The critical coupling of a confined well in three dimensions

(a) A particle in three dimensions is kept in r < 1, with ψ = 0 at r = 1. It has H = p² − λv, with ħ = 1 and v = 1/r. Enclose the coupling λ₁ above which it has a negative level.
(b) Enclose the coupling λ₁ above which it has a negative level with angular momentum ℓ = 1. The rest is as in (a).

Bounds are rounded outwards (lower ones down, upper ones up), and β is rounded up. Gaps and percentages come from the rounded numbers as printed.

(a) The lowest state f is radial. Here ∇²f = f″ + 2f′/r, with weight r². The wall sets f(1) = 0. Let G invert f ↦ −∇²f; here Grⁿ = (1 − rⁿ⁺²)/((n + 2)(n + 3)). Then 1/λ₁ is the top eigenvalue of the positive Birman–Schwinger operator K = Gv. The trace of K is (Gv)(0) = 1/2, so λ₁ ≥ 2.

For f > 0 and g = Kf, −∇²g = vf, so Barta's inequality and the Rayleigh quotient of g give inf f/g ≤ λ₁ ≤ ∫vfg/∫vg². Integrals use ∫rⁿ = 1/(n + 3) with the weight.

With f = 1 − r², vf = 1/r − r and g = (1/12)h, where h = 5 − 6r + r³.
  (5 − r − r²)(f/g − 12/5) = 72r/5 + 12r²/5 ≥ 0
  ∫vfh = 5/2 − 2 − 5/4 + 7/5 − 1/7 = 71/140
  ∫vh² = 25/2 − 20 + 9 + 2 − 2 + 1/8 = 13/8
So λ₁ ≥ 12/5 = 2.4 and λ₁ ≤ 12·(71/140)/(13/8) = 1704/455 < 3.74506.

With f = 5 − 6r + r³, vf = 5/r − 6 + r² and g = (1/20)h, where h = 31 − 50r + 20r² − r⁴.
  (31 − 19r + r² + r³)(f/g − 100/31) = 1280r/31 − 720r²/31 − 100r³/31 = r(1 − r)(820/31 + 100r/31) + 460r/31 ≥ 0
  ∫vfh = 155/2 − 436/3 + 100 − 89/5 − 55/6 + 26/7 − 1/9 = 2773/315
  ∫vh² = 961/2 − 3100/3 + 935 − 400 + 169/3 + 100/7 − 5 + 1/10 = 1676/35
So λ₁ ≥ 100/31 > 3.22580 and λ₁ ≤ 20·(2773/315)/(1676/35) = 13865/3771 < 3.67675.

With f = 31 − 50r + 20r² − r⁴, vf = 31/r − 50 + 20r − r³ and g = (1/30)h, where h = 264 − 465r + 250r² − 50r³ + r⁵.
  (264 − 201r + 49r² − r³ − r⁴)(f/g − 155/44) = 6075r/44 − 6275r²/44 + 1475r³/44 + 155r⁴/44 = r(1 − r)[(1 − r)(1785/44 + 155r/44) + 65] + 65r/2 ≥ 0
  ∫vfh = 4092 − 9205 + 9070 − 4670 + 1206 − 72 − 75/2 + 70/9 − 1/11 = 77455/198
  ∫vh² = 34848 − 81840 + 348225/4 − 51780 + 54500/3 − 3496 + 785/4 + 500/9 − 10 + 1/12 = 115085/36
So λ₁ ≥ 155/44 > 3.52272 and λ₁ ≤ 30·(77455/198)/(115085/36) < 3.67105.

By the trace, K's other eigenvalues are at most 1/2 − 253187/929460 ≤ 0.23 = β. This f has ∫vf² = 961/2 − 3100/3 + 935 − 400 + 169/3 + 100/7 − 5 + 1/10 = 1676/35, and Temple's inequality for K gives λ₁ ≥ (∫vfg − β∫vf²)/(∫vg² − β∫vfg) = (15491/1188 − 0.23·(1676/35))/(23017/6480 − 0.23·(15491/1188)) > 3.66399.

So 3.66399 ≤ λ₁ ≤ 3.67105, a gap of 0.19% of λ₁ itself. Numerically (uncertified) λ₁ ≈ 3.670493. On the same scale the lower bounds 2.00000, 2.40000, 3.22580, 3.52272 and 3.66399 miss it by 46%, 35%, 12%, 4.0% and 0.18%, and the upper bounds 3.74506, 3.67675 and 3.67105 by 2.0%, 0.17% and 0.015%.

(b) Writing ψ = rYf(r), with Y a spherical harmonic, makes f a radial function in 5 dimensions, with ∇²f = f″ + 4f′/r and weight r⁴. Let G invert f ↦ −∇²f; here Grⁿ = (1 − rⁿ⁺²)/((n + 2)(n + 5)). The trace of K is (Gv)(0) = 1/4, so λ₁ ≥ 4.

Integrals use ∫rⁿ = 1/(n + 5) with the weight.

With f = 1 − r², vf = 1/r − r and g = (1/36)h, where h = 7 − 9r + 2r³.
  (7 − 2r − 2r²)(f/g − 36/7) = 324r/7 + 72r²/7 ≥ 0
  ∫vfh = 7/4 − 9/5 − 7/6 + 11/7 − 2/9 = 167/1260
  ∫vh² = 49/4 − 126/5 + 27/2 + 4 − 9/2 + 2/5 = 9/20
So λ₁ ≥ 36/7 > 5.14 and λ₁ ≤ 36·(167/1260)/(9/20) = 668/63 < 10.61.

With f = 7 − 9r + 2r³, vf = 7/r − 9 + 2r² and g = (1/140)h, where h = 129 − 245r + 126r² − 10r⁴.
  (129 − 116r + 10r² + 10r³)(f/g − 15/2) = 25/2 + 590r − 355r² − 75r³ = r(1 − r)(430 + 75r) + 160r + 25/2 ≥ 0
  ∫vfh = 903/4 − 2876/5 + 1029/2 − 876/7 − 70 + 38 − 20/11 = 9377/1540
  ∫vh² = 16641/4 − 12642 + 92533/6 − 8820 + 1662 + 4900/9 − 252 + 25/3 = 2995/36
So λ₁ ≥ 15/2 = 7.5 and λ₁ ≤ 140·(9377/1540)/(2995/36) < 10.25.

With f = 129 − 245r + 126r² − 10r⁴, vf = 129/r − 245 + 126r − 10r³ and g = (1/4)h, where h = 58 − 129r + 98r² − 28r³ + r⁵.
  (2 − r)(29 − 21r + 3r² + r³)(f/g − 71/8) = 5/4 + 1329r/8 − 1597r²/8 + 391r³/8 + 71r⁴/8 = r(1 − r)[(1 − r)(533/8 + 71r/8) + 301/4] + 97r/4 + 5/4 ≥ 0
  ∫vfh = 3741/2 − 30851/5 + 17185/2 − 6268 + 4657/2 − 703/3 − 245/2 + 406/11 − 10/13 = 69941/2145
  ∫vh² = 841 − 14964/5 + 28009/6 − 4076 + 4207/2 − 5372/9 + 263/5 + 196/11 − 14/3 + 1/14 = 88709/6930
So λ₁ ≥ 71/8 > 8.87 and λ₁ ≤ 4·(69941/2145)/(88709/6930) < 10.19.

So 8.87 ≤ λ₁ ≤ 10.19, a gap of 13% of λ₁ itself. Numerically (uncertified) λ₁ ≈ 10.177. On the same scale the lower bounds 4.00, 5.14, 7.50 and 8.87 miss it by 61%, 49%, 26% and 13%, and the upper bounds 10.61, 10.25 and 10.19 by 4.3%, 0.72% and 0.13%.